Density-matrix conditions for a Möbius ladder with 6 rungs in the Hubbard model

The 12 sites have one orbital each, and the 18 bonds are 1–2–…–12, 1–7, 1–12, 2–8, 3–9, 4–10, 5–11 and 6–12. The Hamiltonian is H = −t Σ hᵢⱼ + U Σ nᵢ↑nᵢ↓, where hᵢⱼ = Σσ (c†ᵢσ cⱼσ + h.c.) hops along a bond. Here t = 1 and U = 4, so energies are in units of t.

We bound E₀, the lowest energy of this finite lattice model with eight electrons and any spin, by minimizing ⟨H⟩ under conditions that every two-electron density matrix obeys. The dual solutions are verified in interval arithmetic.

Bounds are rounded outwards (lower ones down, upper ones up). Gaps, gains and their percentages come from the printed numbers.

The one-electron levels are −3, −2 (twice), −0.732 (twice), 0 (twice), 1 (three times) and 2.732 (twice), so eight free electrons leave an open shell, with two in the two orbitals at −0.732. The best determinant found, with Sᶻ = 1, gives E₀ ≤ −10.512 and a Lanczos vector of spin 1 over 245,025 determinants gives E₀ ≤ −11.989, a correlation energy of 1.477.

Averaged over spin rotations and the 24 permutations of the sites that preserve H, the one- and two-electron density matrices have 287 distinct entries, which fix ⟨H⟩ and are tied by ⟨Σnᵢ⟩ = 8 and ⟨c†c(Σnᵢ − 8)⟩ = 0. Condition D asks for ⟨A†A⟩ ≥ 0 for every combination A of products cc, which gives blocks of 78 singlet and 66 triplet pairs. Alone, it lets all 28 electron pairs take the ground state of two electrons with the one-body terms divided by 7. That energy is at least −0.8100 for a singlet and −0.7143 for a triplet, so E₀ ≥ 28×(−0.8100) = −22.6800. This puts 7.24 electrons in one orbital.

Q does the same for c†c†, and G for c†c less a constant, with 144 charge and 144 spin operators. T1 and T2 ask for ⟨A†A + AA†⟩ ≥ 0 with A made of ccc or of c†cc, in which three-electron terms cancel. Here their terms lie on at most two sites or on one of the 36 connected triples. Symmetry splits the blocks further.

conditions | largest block | seconds | E₀ ≥ | gap/correlation energy
DQ | 24 | 0.5 | −14.206 | 150%
DG | 36 | 1.2 | −12.801 | 55%
DQG | 36 | 1.3 | −12.721 | 50%
DQG + T1 | 51 | 1.2 | −12.647 | 45%
DQG + T2 terms within a bond | 36 | 1.1 | −12.721 | 50%
DQG + T2 terms on any two sites | 102 | 1.5 | −12.666 | 46%
DQG + T1 + T2 | 156 | 5.0 | −12.502 | 35%

The optima found violate the missing conditions by these lowest eigenvalues, for A with a unit vector of coefficients over distinct products of spin orbitals.

optimum | Q (singlet, triplet) | G (charge, spin) | T1 (spin ½, 3/2) | T2 (spin ½, 3/2)
D | −2.8, −2.8 | −3.4, −22 | −2.2, −1.3 | −7.2, −6.8
DQ | imposed | −0.16, −0.31 | −0.069, −0.0026 | −0.24, −0.24
DG | −0.044, −0.0025 | imposed | −0.033, ≥ 0 | −0.046, −0.0035
DQG | imposed | imposed | −0.014, ≥ 0 | −0.024, −0.0044
DQG + T1 | imposed | imposed | imposed | −0.018, −0.0037

A most violated T2 operator at the DQG optimum has 0.1%, 55.7% and 44.2% of its weight on one, two and three sites. Of the 0.219 that T1 and T2 gain together, T1 alone brings 34% and T2 within bonds 0%. Taking one block out of DQG lowers its unrounded bound by 1.006 for D's singlets, 0.527 for G's spin block, 0.080 for Q's singlets, 0.073 for G's charge block and 0.034 for D's triplets, and by under 0.001 for Q's triplets. Some of the uncertified optimal moments compare with the symmetry-averaged trial state's as follows.

moment | DQ | DQG | all five | trial state
⟨n₁↑n₁↓⟩ | 0.007 | 0.027 | 0.034 | 0.046
⟨h₁₂⟩ | 0.878 | 0.831 | 0.836 | 0.869
⟨h₁₇⟩ | 0.667 | 0.674 | 0.683 | 0.627
⟨S₁·S₂⟩ | −0.194 | −0.104 | −0.104 | −0.110
⟨S₁·S₇⟩ | −0.123 | −0.064 | −0.072 | −0.034
natural occupation 3 | 1.940 | 1.849 | 1.863 | 1.856
natural occupation 4 | 0.905 | 0.880 | 0.883 | 0.969
natural occupation 5 | 0.905 | 0.880 | 0.883 | 0.969
natural occupation 6 | 0.061 | 0.172 | 0.176 | 0.103

As U varies, the first three rungs give these lower bounds.

U | best determinant | trial spin | E₀ ≤ | DQ | DG | DQG | last gap/correlation energy
−4 | −21.891 | 0 | −23.772 | −113.718 | −24.469 | −24.396 | 33%
1 | −14.214 | 1 | −14.319 | −14.757 | −14.411 | −14.398 | 75%
2 | −12.964 | 1 | −13.373 | −14.466 | −13.675 | −13.640 | 65%
4 | −10.512 | 1 | −11.989 | −14.206 | −12.801 | −12.721 | 50%
8 | −8.326 | 1 | −10.519 | −14.017 | −12.084 | −11.938 | 65%
16 | −7.464 | 1 | −9.467 | −13.900 | −11.658 | −11.443 | 99%